The critical coupling of a finite-range well in four dimensions

(a) A particle in four dimensions has H = p² − λv, with ħ = 1, v = r for r < 1 and v = 0 beyond. Enclose the coupling λ₁ above which it has a negative level with angular momentum ℓ = 3.
(b) As in (a), with v = r² in place of r.
(c) As in (a), with v = r⁴ in place of r.

Bounds are rounded outwards (lower ones down, upper ones up), and β is rounded up. Gaps and percentages come from the rounded numbers as printed.

(a) Writing ψ = r³Yf(r), with Y a spherical harmonic, makes f a radial function in 10 dimensions, with ∇²f = f″ + 9f′/r and weight r⁹. At zero energy f ∝ 1/r⁸ outside, so f′(1) = −8f(1). Let G invert f ↦ −∇²f; here Grⁿ = ((n + 10)/8 − rⁿ⁺²)/((n + 2)(n + 10)). Then 1/λ₁ is the top eigenvalue of the positive Birman–Schwinger operator K = Gv. The trace of K is (Gv)(0) = 1/24, so λ₁ ≥ 24.

For f > 0 and g = Kf, −∇²g = vf, so Barta's inequality and the Rayleigh quotient of g give inf f/g ≤ λ₁ ≤ ∫vfg/∫vg². Integrals use ∫rⁿ = 1/(n + 10) with the weight.

With f = 1, vf = r and g = (1/264)h, where h = 11 − 8r³.
  (11 − 8r³)(f/g − 24) = 192r³ ≥ 0
  ∫vfh = 1 − 4/7 = 3/7
  ∫vh² = 11 − 88/7 + 64/17 = 261/119
So λ₁ ≥ 24 and λ₁ ≤ 264·(3/7)/(261/119) = 1496/29 < 51.59.

With f = 11 − 8r³, vf = 11r − 8r⁴ and g = (1/168)h, where h = 49 − 56r³ + 16r⁶.
  (7 − 4r³)²(f/g − 301/8) = 35/8 + 763r³ − 602r⁶ = r³(1 − r)(602 + 602r + 602r²) + 161r³ + 35/8 ≥ 0
  ∫vfh = 49 − 72 + 624/17 − 32/5 = 621/85
  ∫vh² = 2401/11 − 392 + 4704/17 − 448/5 + 256/23 = 527067/21505
So λ₁ ≥ 301/8 > 37.62 and λ₁ ≤ 168·(621/85)/(527067/21505) = 325864/6507 < 50.08.

So 37.62 ≤ λ₁ ≤ 50.08, a gap of 25% of λ₁ itself. Numerically (uncertified) λ₁ ≈ 49.900. On the same scale the lower bounds 24.00, 24.00 and 37.62 miss it by 52%, 52% and 25%, and the upper bounds 51.59 and 50.08 by 3.4% and 0.36%.

(b) The trace of K is (Gv)(0) = 1/32, so λ₁ ≥ 32.

With f = 1, vf = r² and g = (1/96)h, where h = 3 − 2r⁴.
  (3 − 2r⁴)(f/g − 32) = 64r⁴ ≥ 0
  ∫vfh = 1/4 − 1/8 = 1/8
  ∫vh² = 3/4 − 3/4 + 1/5 = 1/5
So λ₁ ≥ 32 and λ₁ ≤ 96·(1/8)/(1/5) = 60.

With f = 3 − 2r⁴, vf = 3r² − 2r⁶ and g = (1/64)h, where h = 4 − 4r⁴ + r⁸.
  (2 − r⁴)²(f/g − 48) = 64r⁴ − 48r⁸ = r⁴(1 − r²)(48 + 48r²) + 16r⁴ ≥ 0
  ∫vfh = 1 − 5/4 + 11/20 − 1/12 = 13/60
  ∫vh² = 4/3 − 2 + 6/5 − 1/3 + 1/28 = 33/140
So λ₁ ≥ 48 and λ₁ ≤ 64·(13/60)/(33/140) = 5824/99 < 58.829.

With f = 4 − 4r⁴ + r⁸, vf = 4r² − 4r⁶ + r¹⁰ and g = (1/480)h, where h = 35 − 40r⁴ + 15r⁸ − 2r¹².
  (35 − 40r⁴ + 15r⁸ − 2r¹²)(f/g − 384/7) = 1920r⁴/7 − 2400r⁸/7 + 768r¹²/7 = r⁴(1 − r²)[r²(1 − r²)(1536/7 + 768r²/7) + 96r²/7 + 1632/7] + 288r⁴/7 ≥ 0
  ∫vfh = 35/3 − 75/4 + 51/4 − 9/2 + 23/28 − 1/16 = 647/336
  ∫vh² = 1225/12 − 175 + 265/2 − 335/6 + 55/4 − 15/8 + 1/9 = 1133/72
So λ₁ ≥ 384/7 > 54.857 and λ₁ ≤ 480·(647/336)/(1133/72) = 465840/7931 < 58.737.

By the trace, K's other eigenvalues are at most 1/32 − 7931/465840 ≤ 0.015 = β. This f has ∫vf² = 4/3 − 2 + 6/5 − 1/3 + 1/28 = 33/140, and Temple's inequality for K gives λ₁ ≥ (∫vfg − β∫vf²)/(∫vg² − β∫vfg) = (647/161280 − 0.015·(33/140))/(1133/16588800 − 0.015·(647/161280)) = 276336/4717 > 58.582.

So 58.582 ≤ λ₁ ≤ 58.737, a gap of 0.26% of λ₁ itself. Numerically (uncertified) λ₁ ≈ 58.7279. On the same scale the lower bounds 32.000, 32.000, 48.000, 54.857 and 58.582 miss it by 46%, 46%, 18%, 6.6% and 0.25%, and the upper bounds 60.000, 58.829 and 58.737 by 2.2%, 0.17% and 0.015%.

(c) The trace of K is (Gv)(0) = 1/48, so λ₁ ≥ 48.

With f = 1, vf = r⁴ and g = (1/336)h, where h = 7 − 4r⁶.
  (7 − 4r⁶)(f/g − 48) = 192r⁶ ≥ 0
  ∫vfh = 1/2 − 1/5 = 3/10
  ∫vh² = 7/2 − 14/5 + 8/13 = 171/130
So λ₁ ≥ 48 and λ₁ ≤ 336·(3/10)/(171/130) = 1456/19 < 76.632.

With f = 7 − 4r⁶, vf = 7r⁴ − 4r¹⁰ and g = (1/240)h, where h = 25 − 20r⁶ + 4r¹².
  (5 − 2r⁶)²(f/g − 67) = 5 + 380r⁶ − 268r¹² = r⁶(1 − r²)(268 + 268r² + 268r⁴) + 112r⁶ + 5 ≥ 0
  ∫vfh = 25/2 − 12 + 54/13 − 1/2 = 54/13
  ∫vh² = 625/14 − 50 + 300/13 − 5 + 8/19 = 45441/3458
So λ₁ ≥ 67 and λ₁ ≤ 240·(54/13)/(45441/3458) = 42560/561 < 75.865.

By the trace, K's other eigenvalues are at most 1/48 − 561/42560 ≤ 0.0077 = β. This f has ∫vf² = 7/2 − 14/5 + 8/13 = 171/130, and Temple's inequality for K gives λ₁ ≥ (∫vfg − β∫vf²)/(∫vg² − β∫vfg) = (9/520 − 0.0077·(171/130))/(5049/22131200 − 0.0077·(9/520)) > 75.674.

So 75.674 ≤ λ₁ ≤ 75.865, a gap of 0.25% of λ₁ itself. Numerically (uncertified) λ₁ ≈ 75.8251. On the same scale the lower bounds 48.000, 48.000, 67.000 and 75.674 miss it by 37%, 37%, 12% and 0.20%, and the upper bounds 76.632 and 75.865 by 1.1% and 0.053%.